The 3dσ level of SiH¹⁴⁺ at R = 0.3 bohr

An electron in ℝ³ has H = −½Δ − 14/r_A − 1/r_B in atomic units, with A and B fixed 0.3 apart. In ξ = (r_A+r_B)/0.3 and η = (r_B−r_A)/0.3, 3dσ has axial angular momentum m = 0, no node in ξ and 2 nodes in η. We enclose the 3dσ eigenvalue E.

Bounds are rounded outwards (lower ones down, upper ones up). Gaps and percentages come from the printed numbers, unless stated otherwise.

At R = 0 the level is the 3d state of charge 15, at −25/2. 1sσ, 2pσ and 3dσ never cross, so at large R they end at −98 (n = 1 on A), −49/2 (n = 2 on A) and −98/9 (n = 3 on A), 3dσ with parabolic numbers n₁ = 0, n₂ = 2. The united-atom series −25/2 − (20/9)R² estimates −12.700, without proof.

With E = −(200/9)p², 2r_Ar_B(H−E) splits into
X = −∂(ξ²−1)∂ + p²(ξ²−1) − 4.5ξ on ξ > 1 and Y = −∂(1−η²)∂ + p²(1−η²) − 3.9η on |η| < 1.
Let α be X's lowest eigenvalue, and β Y's third. Both grow with p, and they cancel at the p of 3dσ. So any p and λ with α ≥ λ ≥ −β prove E ≥ −(200/9)p², and the reverse inequalities prove the reverse.

For a lower bound take p = 0.76 and λ = −6.62, and put ν = 4.5/2p = 225/76 and x = 1.52(ξ−1). Expand in Laguerre functions, f = e^(−x/2) Σ cₖLₖ(x). X is the diagonal 3.04(k+1/2) − ν(ν−1) − 4.5, plus D†D with D = x d/dx + x/2 − 149/76. D†D is a sum of squares that link neighbouring k. Dropping the squares that reach k ≥ 3 can only lower X + 6.62. It leaves a diagonal tail ≥ 6.95 and this form, exact in the proof and rounded here:
−2.164c₀² + 0.8758c₁² + 3.916c₂² + (1.961c₀ + c₁)² + (0.9605c₁ + 2c₂)².
Gaussian elimination, here and below on the exact form, gives the pivots 1.68 (c₀), 0.510 (c₁), 0.677 (c₂). Each negative one counts an eigenvalue under λ, and with no negative pivot, α ≥ −6.62.

On series Σ (2l+1)uₗPₗ(η) of Legendre polynomials, Y − 6.62 has the form Σ [(2l+1)(l²+l−10.52)uₗ² + 3.9(l+1)(uₗ−uₗ₊₁)² + 0.5776(l+1)(l+2)(uₗ−uₗ₊₂)²/(2l+3)]. Dropping the squares that reach l ≥ 6 leaves a tail ≥ 31.48 and this symmetric 6×6 band matrix:
l | diagonal | to l+1 | to l+2 | pivot
0 | −6.235 | −3.9 | −0.3851 | −6.23
1 | −13.17 | −7.8 | −0.6931 | −10.7
2 | −1.725 | −11.7 | −0.9902 | 3.63
3 | 39.64 | −15.6 | −1.284 | 5.01
4 | 121.4 | −19.5 | – | 51.6
5 | 235.1 | – | – | 223
With 2 negative pivots, β ≥ 6.62 and E ≥ −(200/9)(0.76)² ≥ −12.84.

For an upper bound keep every square, but set the coefficients with k ≥ 3 or l ≥ 6 to zero, which can only raise α and β. At p = 0.755, λ = −6.65 and ν = 450/151, X + 6.65 gives
−2.241c₀² + 0.7789c₁² + 3.799c₂² + (1.980c₀ + c₁)² + (0.9801c₁ + 2c₂)² + (−0.01987c₂)²,
which is about −1.3 at (c₀, c₁, c₂) = (5, −4, 1), so α < −6.65. Y − 6.65 gives Σ [(2l+1)(l²+l−10.55)uₗ² + 3.9(l+1)(uₗ−uₗ₊₁)² + 0.570025(l+1)(l+2)(uₗ−uₗ₊₂)²/(2l+3)]:
l | diagonal | to l+1 | to l+2 | pivot
0 | −6.270 | −3.9 | −0.3800 | −6.27
1 | −13.27 | −7.8 | −0.6840 | −10.8
2 | −1.893 | −11.7 | −0.9772 | 3.41
3 | 39.40 | −15.6 | −1.267 | 2.48
4 | 122.7 | −19.5 | – | −20.2
5 | 260.0 | – | – | 301
With 3 negative pivots, β < 6.65 and E < −12.66.

Keeping N Laguerre and L Legendre terms, and tuning p, gives these bounds on E. The spreads are the distances between the two bounds on α, and on β, at the true p.
N | L | α spread | β spread | lower | upper | gap/(−E) | time
0 | 0 | – | – | −52.6 | none | – | 5 ms
2 | 4 | 0.4 | 0.4 | −13.9 | −12.2 | 13% | 6 ms
3 | 6 | 2×10⁻⁵ | 0.0006 | −12.7486 | −12.7474 | 0.0094% | 6 ms
3 | 8 | 2×10⁻⁵ | 5×10⁻⁸ | −12.747477 | −12.747434 | 0.00034% | 6 ms
4 | 8 | 8×10⁻⁷ | 5×10⁻⁸ | −12.7474584 | −12.7474567 | 1.3×10⁻⁵% | 6 ms
5 | 8 | 7×10⁻⁸ | 5×10⁻⁸ | −12.74745772 | −12.74745748 | 1.9×10⁻⁶% | 7 ms
The first row, with no squares, solves 2p + 2.25/p − 5.0625/p² = 2.4. With long cuts but one whole group of squares omitted, the bound is −35.3 without 3.9(1−η) (177% too low), −17.2 without D†D (35% too low) and −13.29 without p²(1−η²) (4.3% too low). The estimate −12.700 was 0.37% too high.

Uncertified, the eigenfunctions of X and Y for 3dσ have ⟨ξ⟩ = 3.177, ⟨ξ²⟩ = 12.08, ⟨η⟩ = −0.203 and ⟨η²⟩ = 0.557. So ⟨1/r_A⟩ = (20/3)(3.177 − 0.203)/(12.08 − 0.557) = 1.72, ⟨1/r_B⟩ = (20/3)(3.177 + 0.203)/(12.08 − 0.557) = 1.96. Their unrounded values give ⟨−½Δ⟩ = 13.3 and, by the virial theorem, dE/dR = −1.8.

Changing B's charge at R = 0.3, cuts that reach a gap of 0.01% before rounding give:
Z_B | p | N | L | E
0 | 0.70 | 3 | 6 | [−10.890, −10.888]
0.25 | 0.71 | 3 | 6 | [−11.337, −11.335]
0.5 | 0.73 | 3 | 6 | [−11.796, −11.794]
0.75 | 0.74 | 3 | 6 | [−12.266, −12.264]
1 | 0.76 | 3 | 6 | [−12.749, −12.747]
1.25 | 0.77 | 3 | 6 | [−13.244, −13.242]
1.5 | 0.79 | 3 | 6 | [−13.751, −13.749]